Temple's bound for HeH₇⁸⁺ as a hexagonal umbrella

Nucleus 1 (charge 1) is at (0,0,0); nuclei 2–7 (charge 1) are at height z = −0.75, 1.5 from the z axis, at azimuths 0°, 60°, …, 300°; nucleus 8 (charge 2) is at (0,0,1.5). They are held fixed. An electron in ℝ³, at distances r₁, …, r₈ from them, has H = −½Δ − 1/r₁ − … − 1/r₇ − 2/r₈ in atomic units. We enclose its ground energy E from a trial function's mean ⟨H⟩ and variance σ².

Bounds are rounded outwards (lower ones down, upper ones up), and gaps come from the printed numbers. Each basis's ⟨H⟩ and Eckart's numerator are rounded up, and ρ and Eckart's denominator down.

The point group C₆v makes the sites within {2–7} equivalent. The distances, which the sums use unrounded, are
site | to 1 | to 2 | to 3 | to 4 | to 5 | to 6 | to 7 | to 8 | others' charge/distance, summed | ⟨H⟩ in its 1s orbital
1 | 0 | 1.68 | 1.68 | 1.68 | 1.68 | 1.68 | 1.68 | 1.5 | 4.91 | −4.91
2 | 1.68 | 0 | 1.5 | 2.60 | 3 | 2.60 | 1.5 | 2.70 | 3.77 | −4.02
8 | 1.5 | 2.70 | 2.70 | 2.70 | 2.70 | 2.70 | 2.70 | 0 | 2.89 | −4.88

The ground state has no node, so the group leaves it unchanged, and all trial functions below are invariant too. If ρ is at most the next level of that symmetry, then ⟨(H−E)(H−ρ)⟩ ≥ 0, so E ≥ ⟨H⟩ − σ²/(ρ − ⟨H⟩) once ⟨H⟩ < ρ. Birman–Schwinger with N Sturmian shells on each of the 8 sites and a bounded tail certifies these floors under the first three such levels:
N | lowest | second | third | time
2 | −9.40 | −6.98 | −6.72 | 20 ms
4 | −5.99 | −5.24 | −4.10 | 20 ms
6 | −5.45 | −4.94 | −3.78 | 30 ms
8 | −5.40 | −4.83 | −3.72 | 60 ms
12 | −5.38 | −4.77 | −3.69 | 0.3 s
17 | −5.367 | −4.752 | −3.680 | 3.6 s
So take ρ = −4.76.

As a first trial function u, add up
3e^(−0.2r₁²) + 10e^(−r₁²) + 3e^(−6r₁²);
e^(−rᵢ²) + e^(−6rᵢ²) for i = 2–7;
−e^(−0.2r₈²) + 5e^(−r₈²) + 8e^(−6r₈²).
With T = −½Δ and V = T − H, normalized u has ⟨T⟩ = 0.879, ⟨V⟩ = 6.166, ‖Tu‖² = 3.10, 2⟨Tu,Vu⟩ = 15.88 and ⟨V²⟩ = 42.01. So ⟨H⟩ is in [−5.288, −5.287] and σ² = ‖Hu‖² − ⟨H⟩² ≈ 3.10 − 15.88 + 42.01 − 27.95, from unrounded integrals, is at most 1.28, which gives E ≥ −5.288 − 1.28/0.527 ≥ −7.72.

Now give each site Gaussians with exponents 0.05×2.5ʲ, j = 0–31 for s, 1–10 for p, 1–6 for d and 2–4 for f, and keep their combinations of that symmetry; the interval integrals take 15 s. Temple uses the Ritz vector, and Lehmann's bound is Temple's maximized over the basis, which grows in j or in angular momentum, whichever gives the smaller σ². The split is the percentage of σ² within 0.08 of a site, from 0.08 to 0.8, and beyond 0.8 (uncertified).
basis | size | ⟨H⟩ | σ² ≤ | split | Temple | Lehmann | its gap/(−E)
s, j≤3 | 12 | −5.257 | 1.15 | 36/54/10 | −7.58 | −7.13 | 35%
sp, j≤3 | 24 | −5.270 | 1.14 | 38/54/8 | −7.51 | −6.97 | 32%
sp, j≤6 | 45 | −5.359 | 1.08 | 87/13/<1 | −7.17 | −6.03 | 13%
sp, j≤10 | 73 | −5.363 | 0.237 | 97/2/1 | −5.76 | −5.51 | 2.7%
sp, j≤15 | 88 | −5.3631 | 0.0314 | 81/14/5 | −5.416 | −5.389 | 0.48%
sp, j≤20 | 103 | −5.3631 | 0.00898 | 32/48/20 | −5.378 | −5.375 | 0.22%
spd, j≤20 | 133 | −5.36354 | 0.00329 | 78/16/6 | −5.3690 | −5.3676 | 0.076%
spd, j≤25 | 148 | −5.36354 | 0.00112 | 36/46/18 | −5.3654 | −5.3649 | 0.025%
spdf, j≤25 | 166 | −5.363576 | 0.000302 | 86/9/5 | −5.36408 | −5.36405 | 0.0088%
spdf, j≤31 | 184 | −5.3635762 | 6.54×10⁻⁵ | 34/43/23 | −5.363685 | −5.363671 | 0.0018%
In the last row Temple's bound is 6.54×10⁻⁵/0.604 ≈ 0.00011 under ⟨H⟩, and beats the Sturmian floor −5.367.

Raising the top exponent from 477 to 46566 divides σ² by 7.5 and lifts Temple's bound by 0.34, while the unrounded ⟨H⟩ moves by 2×10⁻⁵. A missing cusp costs variance in proportion to (charge × ψ)² at the site. The best ψ has |ψ| = 0.65 at {1}, |ψ| = 0.15 at {2–7} and |ψ| = 0.77 at {8}, which, counting every site, predicts shares of 14%, 5% and 81%; within 0.08 of the sites, the row sp, j≤10 has 15%, 5% and 80%. In the row sp, j≤6, Lehmann's vector cuts Temple's error, measured from −5.3635762, 2.7-fold although only 82% of it is the wanted state; 18% is the last row's second Ritz state, at −4.74.

Leaving out some of the 184 functions moves the two unrounded bounds as follows:
left out | ⟨H⟩ rises by | Lehmann falls by
j>10 | 1.9×10⁻⁵ | 0.13
exponents up to 0.125 | 4.4×10⁻⁸ | 8.1×10⁻⁷
p | 0.00085 | 0.021
d | 0.00022 | 0.0039
f | 2.9×10⁻⁵ | 0.00079
those on {1} | 0.019 | 0.23
those on {2–7} | 0.0081 | 0.014
those on {8} | 0.046 | 0.016

The second level's floor from N = 2, −6.98, is under E itself and can't serve as ρ. With ρ = −5.24 from N = 4, Temple's last gap would be 0.00053 in place of 0.00011. Lehmann's method with two levels under ρ = −3.68 gives E ≥ −5.363611. Its floor for the second level of this symmetry, with the second Ritz value, puts that level in [−4.742042, −4.741945], which is [0.62153, 0.62167] above E. By Eckart's inequality, at most (⟨H⟩ − E)/(ρ − E) ≤ 3.5×10⁻⁵/0.603 ≤ 5.9×10⁻⁵ of the last Ritz vector's squared norm lies outside the true state. Altogether −5.363611 ≤ E ≤ −5.3635762.